When does the tail 1/r³ outside a hard core first bind in the s wave? Pointwise and averaged bounds

Take H = −∇² − g v(r) (ħ = 1, mass ½) in the continuum in three dimensions, with v(r) = 1/r³ outside a hard core at r = 1, where the wavefunction vanishes. Bound states with ℓ = 0 appear at g = g₁, g₂, …. Write the radial function at zero energy as f/r, and bound g₁ by iterating from f₀ = 1 − 1/r². Compare the start 1 − 1/r⁴, and the case of ℓ = 1.

Bounds are rounded outwards (lower ones down, upper ones up), and Temple's parameter ρ is rounded down. Errors and gaps come from the printed numbers.

Let h = Gf be the bounded solution of −h″ = v f with h(1) = 0. G has a positive kernel and eigenvalues 1/gⱼ, so g₁ lies between the extremes of f/Gf for any positive f (Collatz–Wielandt). Put fₙ₊₁ = Gfₙ.

v f₀ = 1/r³ − 1/r⁵
f₁ = 5/12 − 1/(2r) + 1/(12r³)
f₀/f₁ has its minimum 1/(5/12) = 12/5 = 2.4 at r = ∞, and has its maximum, from the slopes, 2/(1/4) = 8 at r = 1. Indeed f₀ − (12/5)f₁ = z(1 − z)(6 + z)/5 ≥ 0, with z = 1/r.
v f₁ = 5/(12r³) − 1/(2r⁴) + 1/(12r⁶)
f₂ = 31/240 − 5/(24r) + 1/(12r²) − 1/(240r⁴)
f₁/f₂ has its minimum (5/12)/(31/240) = 100/31 ≈ 3.2258 at r = ∞, and has its maximum, from the slopes, (1/4)/(7/120) = 30/7 ≈ 4.2857 at r = 1. Indeed f₁ − (100/31)f₂ = z(1 − z)(64 − 36z − 5z²)/372 ≥ 0, with z = 1/r.
v f₂ = 31/(240r³) − 5/(24r⁴) + 1/(12r⁵) − 1/(240r⁷)
f₃ = 11/300 − 31/(480r) + 5/(144r²) − 1/(144r³) + 1/(7200r⁵)
f₂/f₃ has its minimum (31/240)/(11/300) = 155/44 ≈ 3.5227 at r = ∞, and has its maximum, from the slopes, (7/120)/(11/720) = 42/11 ≈ 3.8182 at r = 1. Then f₄ is found in the same way, but not written out.

G is symmetric, so aᵢ₊ⱼ = ∫₁^∞ v fᵢ fⱼ dr depends only on i + j, and each aₖ/aₖ₊₁ is a Rayleigh quotient above g₁.
a₀ = 1/2 − 1/2 + 1/6 = 1/6 ≈ 0.1666667
a₁ = 5/24 − 1/6 − 5/48 + 7/60 − 1/84 = 71/1680 ≈ 0.04226190, a₀/a₁ = 280/71 ≈ 3.943662
a₂ = 31/480 − 5/72 − 11/960 + 1/24 − 7/480 + 1/1920 = 13/1152 ≈ 0.01128472, a₁/a₂ = 1704/455 ≈ 3.745055
a₃ = 11/600 − 31/1440 − 7/14400 + 83/7200 − 5/864 + 17/16800 − 1/64800 = 2773/907200 ≈ 0.003056658, a₂/a₃ = 20475/5546 ≈ 3.691850
a₄ = 419/504000 ≈ 0.0008313492, a₃/a₄ = 13865/3771 ≈ 3.676744

Temple's inequality needs a number ρ ≤ g₂. Here Tr G = ∫₁^∞ r v (1 − 1/r) dr = 1/2 = 0.5, so g₁ ≤ a₁/a₂ ≤ 3.746 gives g₂ ≥ 1/(1/2 − 1/3.746) ≥ 4.29. Likewise Tr G² = 1/12 ≈ 0.083333 gives g₂ ≥ 9.1. With ρ = 9.1, g₁ ≥ (ρaₖ₊₁ − aₖ)/(ρaₖ₊₂ − aₖ₊₁) if the numerator is positive, and k = 0 gives about 0.217917/0.0604291. The row for fₙ gives the extremes of fₙ₋₁/fₙ, and then Temple's lower and Rayleigh's upper bound from the unrounded moments up to a₂ₙ, each pair with its relative gap.

iterate | least ratio | greatest | gap/g₁ | Temple | Rayleigh | gap/g₁
f₁ | 2.40 | 8.00 | 153% | 3.606 | 3.746 | 3.8%
f₂ | 3.22 | 4.29 | 29% | 3.6665 | 3.6768 | 0.28%
f₃ | 3.52 | 3.82 | 8.2% | 3.67016 | 3.67105 | 0.024%
f₄ | 3.623 | 3.711 | 2.4% | 3.670463 | 3.670542 | 0.0022%

A validated node count gives 3.6704926 < g₁ < 3.6704927, and g₂ ≈ 12.30. Measured from the middle of that interval, the last step divided the least ratio's error by 3.2 and Rayleigh's by 11. Knowing g₂ ≥ 12.3 would raise Temple's bound at f₂ to 3.67030, and cut its error from 0.11% to 0.0052%.

Starting instead from f₀ = 1 − 1/r⁴:
v f₀ = 1/r³ − 1/r⁷
f₁ = 7/15 − 1/(2r) + 1/(30r⁵)
f₀/f₁ has its minimum 1/(7/15) = 15/7 ≈ 2.1429 at r = ∞, and has its maximum, from the slopes, 4/(1/3) = 12 at r = 1. Indeed f₀ − (15/7)f₁ = z(1 − z)(15 + 15z + 15z² + z³)/14 ≥ 0, with z = 1/r.
v f₁ = 7/(15r³) − 1/(2r⁴) + 1/(30r⁸)
f₂ = 19/126 − 7/(30r) + 1/(12r²) − 1/(1260r⁶)
f₁/f₂ has its minimum (7/15)/(19/126) = 294/95 ≈ 3.0947 at r = ∞, and has its maximum, from the slopes, (1/3)/(1/14) = 14/3 ≈ 4.6667 at r = 1. Indeed f₁ − (294/95)f₂ = z(1 − z)(633 − 102z − 102z² − 102z³ − 7z⁴)/2850 ≥ 0, with z = 1/r.
a₀ = 1/2 − 1/3 + 1/10 = 4/15 ≈ 0.2666667
a₁ = 7/30 − 1/6 − 7/90 + 8/105 − 1/330 = 43/693 ≈ 0.06204906, a₀/a₁ = 924/215 ≈ 4.297674
a₂ = 19/252 − 7/90 + 1/48 − 19/756 + 1/30 − 53/5040 + 1/15120 = 7/432 ≈ 0.01620370, a₁/a₂ = 2064/539 ≈ 3.829314
So a₁/a₂ gives g₁ ≤ 3.83, an error of 4.3% instead of 2.1%, and f₁/f₂ lies between 3.09 and 4.67, a gap of 43% instead of 29%.

For ℓ = 1, the radial function is f/r², −h″ + 2h′/r = v f with h(1) = 0, and aᵢ₊ⱼ = ∫₁^∞ v fᵢ fⱼ dr/r². From f₀ = 1 − 1/r²:
v f₀ = 1/r³ − 1/r⁵
f₁ = 7/36 − 1/(4r) + 1/(18r³)
f₀/f₁ has its minimum 1/(7/36) = 36/7 ≈ 5.1429 at r = ∞, and has its maximum, from the slopes, 2/(1/12) = 24 at r = 1. Indeed f₀ − (36/7)f₁ = z(1 − z)(9 + 2z)/7 ≥ 0, with z = 1/r.
v f₁ = 7/(36r³) − 1/(4r⁴) + 1/(18r⁶)
f₂ = 43/1680 − 7/(144r) + 1/(40r²) − 1/(504r⁴)
f₁/f₂ has its minimum (7/36)/(43/1680) = 980/129 ≈ 7.5969 at r = ∞, and has its maximum, from the slopes, (1/12)/(11/1680) = 140/11 ≈ 12.727 at r = 1. Indeed f₁ − (980/129)f₂ = z(1 − z)(277 − 164z − 35z²)/2322 ≥ 0, with z = 1/r.
a₀ = 1/4 − 1/3 + 1/8 = 1/24 ≈ 0.04166667
a₁ = 7/144 − 1/20 − 7/216 + 11/252 − 1/162 = 167/45360 ≈ 0.003681658, a₀/a₁ = 1890/167 ≈ 11.31737
a₂ = 43/6720 − 7/720 − 1/10080 + 1/144 − 17/5040 + 1/5040 = 1/2880 ≈ 0.0003472222, a₁/a₂ = 668/63 ≈ 10.60317
a₃ = 29/40320 − 43/33600 + 1/3024 + 101/141120 − 7/11520 + 29/181440 − 1/221760 = 9377/279417600 ≈ 0.00003355909, a₂/a₃ = 97020/9377 ≈ 10.34659
a₄ = 599/182891520 ≈ 3.275166×10⁻⁶, a₃/a₄ = 337572/32945 ≈ 10.24653
Tr G² = 1/80 = 0.0125 and g₁ ≤ a₁/a₂ ≤ 10.61 allow ρ = 16.6. Temple's quotient at f₂ is about 0.000209859/0.0000208087, so the moments give 10.085 ≤ g₁ ≤ 10.247, while f₁/f₂ lies between 7.5 and 12.8. These gaps are 1.6% and 52% of the node count's g₁ ≈ 10.18.